A lower bound worked in full for the 2-hydroxyallyl radical (C₃H₅O) with its H1–C1–C2–O dihedral at 70°, (3e, 3o)

The model geometry is planar Cs, with these bond lengths in Å: C1–C2 1.38; C2–O 1.37; C2–C3 1.38; C1–H1 1.07; C1–H2 1.07; O–H3 0.96; C3–H4 1.08; C3–H5 1.07. Angles: C3–C2–C1 123°, O–C2–C1 116°, H1–C1–C2 120°, H2–C1–C2 121°, H4–C3–C2 122°, H5–C3–C2 121°, H3–O–C2 110°. Dihedrals: C3–C2–C1–H1 180°, H4–C3–C2–C1 180°, H3–O–C2–C1 180°. From there the two halves turn rigidly about C1–C2, until the dihedral H1–C1–C2–O is 70°. H is the Coulomb Hamiltonian of 3 electrons in the 3 natural orbitals of a doublet CASSCF/6-31G solution, with 14 inner orbitals kept full.

Orbitals (main atomic weights):
1: π(C2–C3); C3 2p 55%, C2 2p 40%
2: C1 2p
3: π*(C2–C3); C2 2p 50%, C3 2p 43%

With E_pq = Σ_σ a†_pσ a_qσ, and leaving out the constant energy of the nuclei and inner orbitals, H = Σ h_pq E_pq + ½ Σ (pq|rs)(E_pq E_rs − δ_qr E_ps). The integrals below, rounded to whole millihartrees (mEh), define this finite model, whose lower bounds say nothing about the continuum. Those not related to them by permutation symmetry are zero.
h₁₁ = −1055, h₂₂ = −891, h₃₃ = −786, h₁₂ = −11, h₁₃ = −22, h₂₃ = −20
(11|11) = 441, (22|22) = 534, (33|33) = 471, (11|22) = 261, (11|33) = 444, (22|33) = 277
(12|12) = 11, (13|13) = 135, (23|23) = 9
(11|12) = −22, (11|13) = −16, (11|23) = 22, (12|13) = 22, (12|22) = 37, (12|23) = −8, (12|33) = −18, (13|22) = 41, (13|23) = −18, (13|33) = 10, (22|23) = −34, (23|33) = 20

Enclose its lowest doublet energy E by a trial state and a certificate short enough to check.

Energy bounds are rounded outwards (lower ones down, upper ones up), and floors on eigenvalues and the certificate's constant are rounded down. Gaps come from the printed energies.

The determinant Φ with occupations |210⟩ has E₀ = 2h₁₁ + h₂₂ + (11|11) + 2(11|22) − (12|12) = −2049. These orthogonal functions have its spin:
E₃₁²Φ/2, with coupling to Φ (13|13) = 135, lies −2h₁₁ + 2h₃₃ − (11|11) + (33|33) − 2(11|22) + 2(22|33) + (12|12) − (23|23) = 602 above it
E₂₁E₃₁Φ, with coupling to Φ (12|13) = 22, lies −2h₁₁ + h₂₂ + h₃₃ − (11|11) + (22|22) − 2(11|22) + 2(22|33) + (12|12) − (23|23) = 560 above it
E₃₁E₃₂Φ, with coupling to Φ (13|23) = −18
On Φ and these, H − E₀ has the lower triangle [0; 135, 602; 22, −34, 560; −18, 29, 8, 646]. The coefficients 1, −0.22, −0.05, 0.04 give E ≤ −2049 − 32.76/1.0525 ≤ −2080.12. Full CI, which is numerically exact, gives E ≤ −2080.597, so the correlation energy E₀ − E is 31.597 mEh.

On 3 electrons, H is a sum over pairs of K = (h + h′)/2 + v, where h and h′ act on the pair's two electrons and v is their repulsion. A doublet has on average 1.5 singlet and 1.5 triplet pairs. Each costs at least K's lowest eigenvalue for its spin (the D condition). The normalized pair 11 has 2×(−1055)/2 + 441 = −614.0, and 12 has (−1055 − 891)/2 + 261 ± 11. Here are K's blocks, as rounded lower triangles, each with a floor on its eigenvalues that was proved by exact elimination.
Singlet 11, 12, 13, 22, 23, 33: [−614.0; −38.9, −701.0; −38.2, 34.0, −341.5; 11.0, 44.5, −11.3, −357.0; 31.1, 22.0, −41.5, −62.2, −552.5; 135.0, −25.5, −1.4, 9.0, 14.1, −315.0] ≥ −734.1
Triplet 12, 13, 23: [−723.0; −10.0, −611.5; −38.0, −5.5, −570.5] ≥ −733.0
So E ≥ −1.5×734.1 − 1.5×733.0 ≥ −2200.7, a gap of 380% of the correlation energy.

Holes give the Q condition. The full shell has the Fock elements F₁₁ = −1055 + 441 + 2×261 − 11 + 2×444 − 135 = 650, F₂₂ = −891 + 534 + 2×261 − 11 + 2×277 − 9 = 699, F₃₃ = −786 + 471 + 2×444 − 135 + 2×277 − 9 = 983, F₁₂ = −14, F₁₃ = 62 and F₂₃ = −12, and the energy tr(h + F) = −400. Its 3 holes have −F for h and the same repulsion, and form 1.5 singlet and 1.5 triplet pairs.
Singlet 11, 12, 13, 22, 23, 33: [−209.0; −21.2, −402.5; −66.5, 50.0, −237.5; 11.0, 62.2, −11.3, −165.0; 31.1, 2.0, −29.0, −39.6, −555.0; 135.0, −25.5, −29.7, 9.0, 36.8, −512.0] ≥ −590.3
Triplet 12, 13, 23: [−424.5; 6.0, −507.5; −18.0, 7.0, −573.0] ≥ −576.1
So E ≥ −400 − 1.5×590.3 − 1.5×576.1 = −2149.6, a gap of 218%.

Subtracting squares first does better. Let γ_pq = ⟨E_pq⟩ and Γ_pq,rs = Σ_στ ⟨a†_pσ a†_qτ a_sτ a_rσ⟩ = Γ_qp,sr = Γ_rs,pq in a real state, so that ⟨H⟩ = Σ h_pq γ_pq + ½ Σ (pr|qs) Γ_pq,rs. ‖B‖² is ⟨B†B⟩ summed over any spin components, and P†_pq = a†_p↑a†_q↓ + a†_q↑a†_p↓ (one term if p = q).
s₁ = ‖P†₁₁ − 0.25P†₁₂ + 0.23P†₃₃ + 0.08P†₂₃‖² = 1.1907 − 1.0625γ₁₁ − 0.0689γ₂₂ − 0.0593γ₃₃ + 0.5γ₁₂ + 0.04γ₁₃ − 0.0368γ₂₃ + 0.5Γ₁₁,₁₁ + 0.0625Γ₁₂,₁₂ + 0.0625Γ₁₂,₂₁ + 0.0064Γ₂₃,₂₃ + 0.0064Γ₂₃,₃₂ + 0.02645Γ₃₃,₃₃ − 0.5Γ₁₁,₁₂ + 0.16Γ₁₁,₂₃ + 0.23Γ₁₁,₃₃ − 0.04Γ₁₂,₂₃ − 0.04Γ₁₂,₃₂ − 0.115Γ₁₂,₃₃ + 0.0368Γ₂₃,₃₃
s₂ = ‖P†₁₁ − 0.98P†₁₃ + 0.58P†₂₂ + 0.23P†₃₃‖² = 3.3101 − 1.9604γ₁₁ − 0.3364γ₂₂ − 1.0133γ₃₃ + 2.4108γ₁₃ + 0.5Γ₁₁,₁₁ + 0.9604Γ₁₃,₁₃ + 0.9604Γ₁₃,₃₁ + 0.1682Γ₂₂,₂₂ + 0.02645Γ₃₃,₃₃ − 1.96Γ₁₁,₁₃ + 0.58Γ₁₁,₂₂ + 0.23Γ₁₁,₃₃ − 1.1368Γ₁₃,₂₂ − 0.4508Γ₁₃,₃₃ + 0.1334Γ₂₂,₃₃
s₃ = ‖P†₁₃ + 0.2P†₁₂‖² = 2.08 − 1.04γ₁₁ − 0.04γ₂₂ − γ₃₃ − 0.4γ₂₃ + 0.04Γ₁₂,₁₂ + 0.04Γ₁₂,₂₁ + Γ₁₃,₁₃ + Γ₁₃,₃₁ + 0.4Γ₁₂,₁₃ + 0.4Γ₁₂,₃₁
s₄ = ‖P†₂₂ − 0.63P†₁₁ − 0.14P†₃₃ − 0.09P†₁₃‖² = 1.4327 − 0.405γ₁₁ − γ₂₂ − 0.0277γ₃₃ − 0.1386γ₁₃ + 0.19845Γ₁₁,₁₁ + 0.0081Γ₁₃,₁₃ + 0.0081Γ₁₃,₃₁ + 0.5Γ₂₂,₂₂ + 0.0098Γ₃₃,₃₃ + 0.1134Γ₁₁,₁₃ − 0.63Γ₁₁,₂₂ + 0.0882Γ₁₁,₃₃ − 0.18Γ₁₃,₂₂ + 0.0252Γ₁₃,₃₃ − 0.14Γ₂₂,₃₃
s₅ = ‖P†₁₂ + 0.25P†₁₁ − 0.21P†₂₃ + 0.05P†₃₃‖² = 2.1532 − 1.0625γ₁₁ − 1.0441γ₂₂ − 0.0466γ₃₃ − 0.5γ₁₂ + 0.42γ₁₃ + 0.021γ₂₃ + 0.03125Γ₁₁,₁₁ + Γ₁₂,₁₂ + Γ₁₂,₂₁ + 0.0441Γ₂₃,₂₃ + 0.0441Γ₂₃,₃₂ + 0.00125Γ₃₃,₃₃ + 0.5Γ₁₁,₁₂ − 0.105Γ₁₁,₂₃ + 0.0125Γ₁₁,₃₃ − 0.42Γ₁₂,₂₃ − 0.42Γ₁₂,₃₂ + 0.1Γ₁₂,₃₃ − 0.021Γ₂₃,₃₃

In ⟨H⟩ − 211.2s₁ − 61.6s₂ − 68.4s₃ − 37s₄ − 2.7s₅, these coefficients change:
constant: −1.1907×211.2 − 3.3101×61.6 − 2.08×68.4 − 1.4327×37 − 2.1532×2.7 ≥ −656.48
γ₁₁: −1055 + 1.0625×211.2 + 1.9604×61.6 + 1.04×68.4 + 0.405×37 + 1.0625×2.7 ≈ −620.85
γ₂₂: −891 + 0.0689×211.2 + 0.3364×61.6 + 0.04×68.4 + 37 + 1.0441×2.7 ≈ −813.17
γ₃₃: −786 + 0.0593×211.2 + 1.0133×61.6 + 68.4 + 0.0277×37 + 0.0466×2.7 ≈ −641.51
γ₁₂: −22 − 0.5×211.2 + 0.5×2.7 = −126.25
γ₁₃: −44 − 0.04×211.2 − 2.4108×61.6 + 0.1386×37 − 0.42×2.7 ≈ −196.96
γ₂₃: −40 + 0.0368×211.2 + 0.4×68.4 − 0.021×2.7 ≈ −4.92
Γ₁₁,₁₁: 220.5 − 0.5×211.2 − 0.5×61.6 − 0.19845×37 − 0.03125×2.7 ≈ 76.67
Γ₁₂,₁₂: 261 − 0.0625×211.2 − 0.04×68.4 − 2.7 ≈ 242.36
Γ₁₂,₂₁: 11 − 0.0625×211.2 − 0.04×68.4 − 2.7 ≈ −7.64
Γ₁₃,₁₃: 444 − 0.9604×61.6 − 68.4 − 0.0081×37 ≈ 316.14
Γ₁₃,₃₁: 135 − 0.9604×61.6 − 68.4 − 0.0081×37 ≈ 7.14
Γ₂₂,₂₂: 267 − 0.1682×61.6 − 0.5×37 ≈ 238.14
Γ₂₃,₂₃: 277 − 0.0064×211.2 − 0.0441×2.7 ≈ 275.53
Γ₂₃,₃₂: 9 − 0.0064×211.2 − 0.0441×2.7 ≈ 7.53
Γ₃₃,₃₃: 235.5 − 0.02645×211.2 − 0.02645×61.6 − 0.0098×37 − 0.00125×2.7 ≈ 227.92
Γ₁₁,₁₂: −44 + 0.5×211.2 − 0.5×2.7 = 60.25
Γ₁₁,₁₃: −32 + 1.96×61.6 − 0.1134×37 ≈ 84.54
Γ₁₁,₂₂: 11 − 0.58×61.6 + 0.63×37 ≈ −1.42
Γ₁₁,₂₃: 44 − 0.16×211.2 + 0.105×2.7 ≈ 10.49
Γ₁₁,₃₃: 135 − 0.23×211.2 − 0.23×61.6 − 0.0882×37 − 0.0125×2.7 ≈ 68.96
Γ₁₂,₁₃: 44 − 0.4×68.4 = 16.64
Γ₁₂,₂₃: −16 + 0.04×211.2 + 0.42×2.7 ≈ −6.42
Γ₁₂,₃₁: 44 − 0.4×68.4 = 16.64
Γ₁₂,₃₂: 82 + 0.04×211.2 + 0.42×2.7 ≈ 91.58
Γ₁₂,₃₃: −36 + 0.115×211.2 − 0.1×2.7 ≈ −11.98
Γ₁₃,₂₂: −16 + 1.1368×61.6 + 0.18×37 ≈ 60.69
Γ₁₃,₃₃: 20 + 0.4508×61.6 − 0.0252×37 ≈ 46.84
Γ₂₂,₃₃: 9 − 0.1334×61.6 + 0.14×37 ≈ 5.96
Γ₂₃,₃₃: 40 − 0.0368×211.2 + 0.021×2.7 ≈ 32.28
Sharing each, unrounded, among its equal moments gives new integrals, and a new K.
Singlet 11, 12, 13, 22, 23, 33: [−467.50; −2.03, −482.28; −9.86, 15.41, −307.90; −1.42, 7.69, 42.91, −336.89; 7.42, −6.66, −67.56, −49.82, −444.28; 68.96, −8.47, −36.52, 5.96, 21.09, −185.67] ≥ −483.90
Triplet 12, 13, 23: [−467.01; −1.23, −322.18; 0.24, −31.56, −459.34] ≥ −467.03
So E ≥ −656.48 − 1.5×483.90 − 1.5×467.03 ≥ −2082.88, a gap of 7.2%, and with the short trial state −2082.88 ≤ E ≤ −2080.12.

What each square buys, with the weights optimized afresh each time:
square | E ≥ with those up to it | E ≥ with all but it
s₁ | −2139.6 | −2149.8
s₂ | −2095.9 | −2135.3
s₃ | −2087.4 | −2088.1
s₄ | −2083.0 | −2087.4
s₅ | −2082.9 | −2083.0

A semidefinite program over all squares of aa, a†a† and a†a (DQG) certifies −2080.698 (a gap of 0.32%, in 0.01 s). Adding T1 and T2′, the sums of two squares of cubic operators whose three-electron terms cancel, gives −2080.598 (exact but for rounding).